Lower bounds from smaller clusters, for charges (+2, −1, +1, −2) of masses (∞, 10, 1.5, 1) in a plane

Four point charges move in a continuous plane, with H = Σ pᵢ²/2mᵢ + Σᵢ<ⱼ qᵢqⱼ/rᵢⱼ and ħ = 1. Particles 1 to 4 have charges +2, −1, +1, −2 and masses ∞, 10, 1.5, 1. E is the bottom of the spectrum. Labels such as 12 name groups of particles. Bound E by splitting H.

Bounds are rounded outwards (lower ones down, upper ones up), with each ν in the sums over pairs rounded down. Gaps, and percentages of them, come from the printed numbers.

If H is split into pieces, E is at least the sum of their ground energies. An attraction −g/r with kinetic energy νk²/2, where the momentum k is conjugate to the separation, has the ground energy −2g²/ν. An isolated pair has ν = 1/mᵢ + 1/mⱼ:
attracting pairs | g | ν | energy alone
12 | 2 | 0.1 | −80
14 | 4 | 1 | −32
23 | 1 | 23/30 | −60/23
34 | 2 | 5/3 | −4.8

Drop the repulsions (13, 24) and divide each particle's kinetic energy equally among its attractions. Rounded down, the pairs get ν₁₂ = 0.05; ν₁₄ = 0.5; ν₂₃ = 0.3833; ν₃₄ = 5/6, so E ≥ −2[4/0.05 + 16/0.5 + 1/0.3833 + 4/(5/6)] ≥ −238.82. Better, particle 2 gives all to 12; 3 gives 0.36 to 23 and 0.64 to 34; 4 gives 0.95 to 14 and 0.05 to 34. Then ν₁₂ = 0.1; ν₁₄ = 0.95; ν₂₃ = 0.24; ν₃₄ = 0.4766, and E ≥ −2[4/0.1 + 16/0.95 + 1/0.24 + 4/0.4766] ≥ −138.81.

Any combination Σcₙpₙ with cⱼ − cᵢ = 1 (and c₁ = 0) is conjugate to the separation of i and j. A semidefinite program picks
k₁₂ = p₂ + 0.07p₃ + 0.01p₄, ν₁₂ = 0.0995
k₁₄ = 0.15p₃ + p₄, ν₁₄ = 0.916
k₂₃ = −0.02p₂ + 0.98p₃ + 0.08p₄, ν₂₃ = 0.32
k₃₄ = −0.67p₃ + 0.33p₄, ν₃₄ = 0.74
To three decimals, Σνk² is 0.1p₂² + 0.661p₃² + 0.999p₄² + 0.001p₂·p₃ + 0.001p₂·p₄ − 0.002p₃·p₄, and twice the kinetic energy is 0.1p₂² + 0.667p₃² + p₄². Unrounded, the latter minus the former is positive semidefinite. So E ≥ −2[4/0.0995 + 16/0.916 + 1/0.32 + 4/0.74] ≥ −132.40.

A triple can also keep part of a repulsion. Each takes a positive part of the kinetic form, which fixes its three ν (rounded here, with their shares of the isolated values; the rest of each is spent in triples that lack that pair). Its energy is at least inf (hφ)/φ for its Hamiltonian h and any φ > 0 (Barta). Here log φ is a polynomial of 255 terms in compactified distances, and Bernstein expansions verify the infimum. With optimized shares:
124: potential −1.28/r₁₂ − 3.04/r₁₄ + 2/r₂₄, with ν₁₂ = 0.06369 (64%), ν₁₄ = 0.57436 (57%), ν₂₄ = 0.62146 (56%). Its pair 12 alone would have −51.45, and the triple is above −56.374.
123: potential −0.72/r₁₂ − 1/r₂₃ + 1/r₁₃, with ν₁₂ = 0.03631 (36%), ν₂₃ = 0.12729 (17%), ν₁₃ = 0.05945 (8.9%). Its pair 12 alone would have −28.55, and the triple is above −28.699.
134: potential −0.96/r₁₄ − 2/r₃₄ + 1/r₁₃, with ν₁₄ = 0.4236 (42%), ν₃₄ = 1.4108 (85%), ν₁₃ = 0.5154 (77%). Its pair 34 alone would have −5.671, and the triple is above −7.238.
No attraction goes to 234. So E ≥ −56.374 − 28.699 − 7.238 ≥ −92.32.

From above, 200 correlated Gaussians give E ≤ −91.26, in ball arithmetic. Relative to that energy:
pieces | E ≥ | gap | seconds
pairs, equal shares | −238.82 | 162% | –
pairs, tuned shares | −138.81 | 52% | –
pairs, mixed momenta | −132.40 | 45% | 0.02
triples | −92.32 | 1.2% | 110
Thus −92.32 ≤ E ≤ −91.26, from the row for triples. Triples close 97% of the gap that pairs leave.

The rest is uncertified. The triples' own trial energies add up to −91.79, so up to about 50% of their gap comes from bounding them, and the rest from the splitting. With the repulsions dropped, the best triples would give about −130. In the Gaussian state the repulsion is 6.82 (13) and 16.5 (24), or 57% of the pairs' gap of 41.14. Each triple's mean in that state exceeds its bound. The last column is the loss, relative to |E|, of the best splitting without that triple and its copies.
triple | mean | excess, over all copies | loss without it
124 | −55.879 | 0.495 | 23%
123 | −28.425 | 0.274 | 2.7%
134 | −6.966 | 0.272 | 5.4%

The relaxations' optimal ⟨1/r⟩, beside the Gaussian state's:
pairs | coupling | pairs' optimum | triples' optimum | Gaussians
12 | −2 | 80.4 | 79 | 79.3
13 | +2 | dropped | 3.5 | 3.41
14 | −4 | 17.5 | 9.1 | 8.86
23 | −1 | 12.5 | 3.8 | 3.44
24 | +2 | dropped | 8.2 | 8.24
34 | −2 | 10.8 | 4.5 | 4.19